A ground-state bootstrap for a spin-½ chain with XIZ, ZIX, XZX and YY terms

Each site n ∈ ℤ has a spin ½, with Pauli matrices Xₙ, Yₙ, Zₙ, and

H = Σₙ [−XₙZₙ₊₂ − ZₙXₙ₊₂ − XₙZₙ₊₁Xₙ₊₂ − 0.25 YₙYₙ₊₁].

Without a trial state, bound ⟨Zₙ⟩ and the energy per site, e, in every translation-invariant ground state.

Bounds are rounded outwards (lower ones down, upper ones up). Widths and percentages come from the printed bounds.

A ground state is stationary and no local operator A can lower its energy, so ⟨[H, A]⟩ = 0 and ⟨A†[H, A]⟩ ≥ 0. Here

[H, Xₙ] = 2i(0.25Yₙ₋₁Zₙ + 0.25ZₙYₙ₊₁ − Xₙ₋₂Yₙ − YₙXₙ₊₂ − Xₙ₋₁YₙXₙ₊₁),
[H, Yₙ] = 2i(Xₙ₋₂Xₙ − Zₙ₋₂Zₙ + XₙXₙ₊₂ − ZₙZₙ₊₂ − Xₙ₋₂Zₙ₋₁Zₙ + Xₙ₋₁XₙXₙ₊₁ − ZₙZₙ₊₁Xₙ₊₂),
[H, Zₙ] = 2i(−0.25Yₙ₋₁Xₙ − 0.25XₙYₙ₊₁ + Zₙ₋₂Yₙ + YₙZₙ₊₂ + Xₙ₋₂Zₙ₋₁Yₙ + YₙZₙ₊₁Xₙ₊₂).

A semidefinite program over locally translation-invariant density matrices on four spins gives only ⟨Zₙ⟩ ≥ −1. Each line adds one equation, or the real part of one inequality, rescaled and with its strings translated to the origin. It was picked for its gain and brevity, from up to 12 violated ones tried at that step. Its value at the previous optimum and the program's new bound follow. Any last steps that gained almost nothing are left out.
- A = Y₁: ⟨2X₁X₃ − 2Z₁Z₃ + X₁X₂X₃ − X₁Z₂Z₃ − Z₁Z₂X₃⟩ = 0 (was −2.00), and now ⟨Zₙ⟩ ≥ −0.837.
- A = X₁Y₂: ⟨Z₁ + 4X₁X₂ + 4X₁X₂X₃ − 4Y₁Y₂X₃ + Y₁Z₂Y₃ − 4Z₁X₂Z₃ + 4X₁X₂X₄ − 4X₁Z₂Z₄ − 4X₁Y₃Y₄ − 4X₁Z₂Z₃X₄⟩ = 0 (was 3.68), and now ⟨Zₙ⟩ ≥ −0.800.

Starting afresh from ⟨Zₙ⟩ ≤ 1:
- A = Y₁ + iZ₁: ⟨8Z₁ + 4X₁Z₂ − Y₁Y₂ + 4Z₁X₂ − 6X₁Z₃ − 6Z₁X₃ − 10X₁Z₂X₃⟩ ≤ 0 (was 8.00), and now ⟨Zₙ⟩ ≤ 0.811.
- A = Y₁: ⟨2X₁X₃ − 2Z₁Z₃ + X₁X₂X₃ − X₁Z₂Z₃ − Z₁Z₂X₃⟩ = 0 (was −0.59), and now ⟨Zₙ⟩ ≤ 0.784.
- A = Y₁X₂: ⟨Z₁ + 4X₁X₂ + 4X₁X₂X₃ − 4X₁Y₂Y₃ + Y₁Z₂Y₃ − 4Z₁X₂Z₃ − 4Y₁Y₂X₄ + 4X₁X₃X₄ − 4Z₁Z₃X₄ − 4X₁Z₂Z₃X₄⟩ = 0 (was 5.32), and now ⟨Zₙ⟩ ≤ 0.711.
- A = X₁X₂ + X₁Z₂ + Z₁X₂: ⟨3Y₁Y₂ − 8X₁X₃ + 12X₁Z₃ + 2Y₁Y₃ + 12Z₁X₃ − 8Z₁Z₃ − 4X₁X₂X₃ + 8X₁Z₂X₃⟩ ≥ 0 (was −5.85), and now ⟨Zₙ⟩ ≤ 0.690.

Starting afresh from e ≤ 2.105:
- A = Y₁Y₂: ⟨2X₁Z₃ + 2Z₁X₃ + X₁Z₂X₃⟩ ≥ 0 (was −3.95), and now e ≤ 0.527.
- A = X₁X₂ + 3Z₁Z₂: ⟨5Y₁Y₂ + 20X₁Z₃ − 3Y₁Y₃ + 20Z₁X₃ − 6X₁X₂Z₃ + 38X₁Z₂X₃ − 6Z₁X₂X₃⟩ ≥ 0 (was −31.13), and now e ≤ 0.154.
- A = 2X₁X₂ − Z₁Z₂: ⟨5Y₁Y₂ + 20X₁Z₃ + 4Y₁Y₃ + 20Z₁X₃ + 8X₁X₂Z₃ + 24X₁Z₂X₃ + 8Z₁X₂X₃⟩ ≥ 0 (was −11.67), and now e ≤ 0.126.

The state may be averaged over complex conjugation and over the Pauli strings that commute with H, which settles many equations. With the remaining ones that fit the window (for single strings A within it), and the inequalities of all A on k adjacent spins, the bounds are as follows. Widths are those of e, relative to the estimate |e| ≈ 1.5437 from the trial state below.

spins | k | equations | ⟨Zₙ⟩ | e | width / |e| | time
3 | 1 | 1 | −0.842 to 0.710 | −2.258 to 0.174 | 158% | 0.06 s
4 | 2 | 5 | −0.799 to 0.650 | −2.102 to −0.079 | 131% | 0.1 s
5 | 3 | 22 | −0.644 to 0.616 | −1.6184 to −0.624 | 64% | 2 s
6 | 3 | 92 | −0.602 to 0.593 | −1.581 to −0.637 | 61% | 26 s

A matrix-product state of bond dimension 32 has ⟨Zₙ⟩ = 0.5737 and proves e ≤ −1.5437. On five spins:

conditions | ⟨Zₙ⟩
equations only | −0.695 to 0.678
equations, k = 1 | −0.695 to 0.637
equations, k = 2 | −0.691 to 0.628
equations, k = 3 | −0.644 to 0.616
e ≤ −1.5437 only | −0.436 to 0.642
equations, k = 3, e ≤ −1.5437 | −0.347 to 0.591

On five spins positivity alone gives e ≥ −1.6229, and commutators raise that to −1.6184, closing about 6% of its gap to −1.5437. Without a trial state, the best bounds are −0.602 ≤ ⟨Zₙ⟩ ≤ 0.593 and −1.581 ≤ e ≤ −0.637. They come from the first table's row for six spins. The programs' certificates are not printed.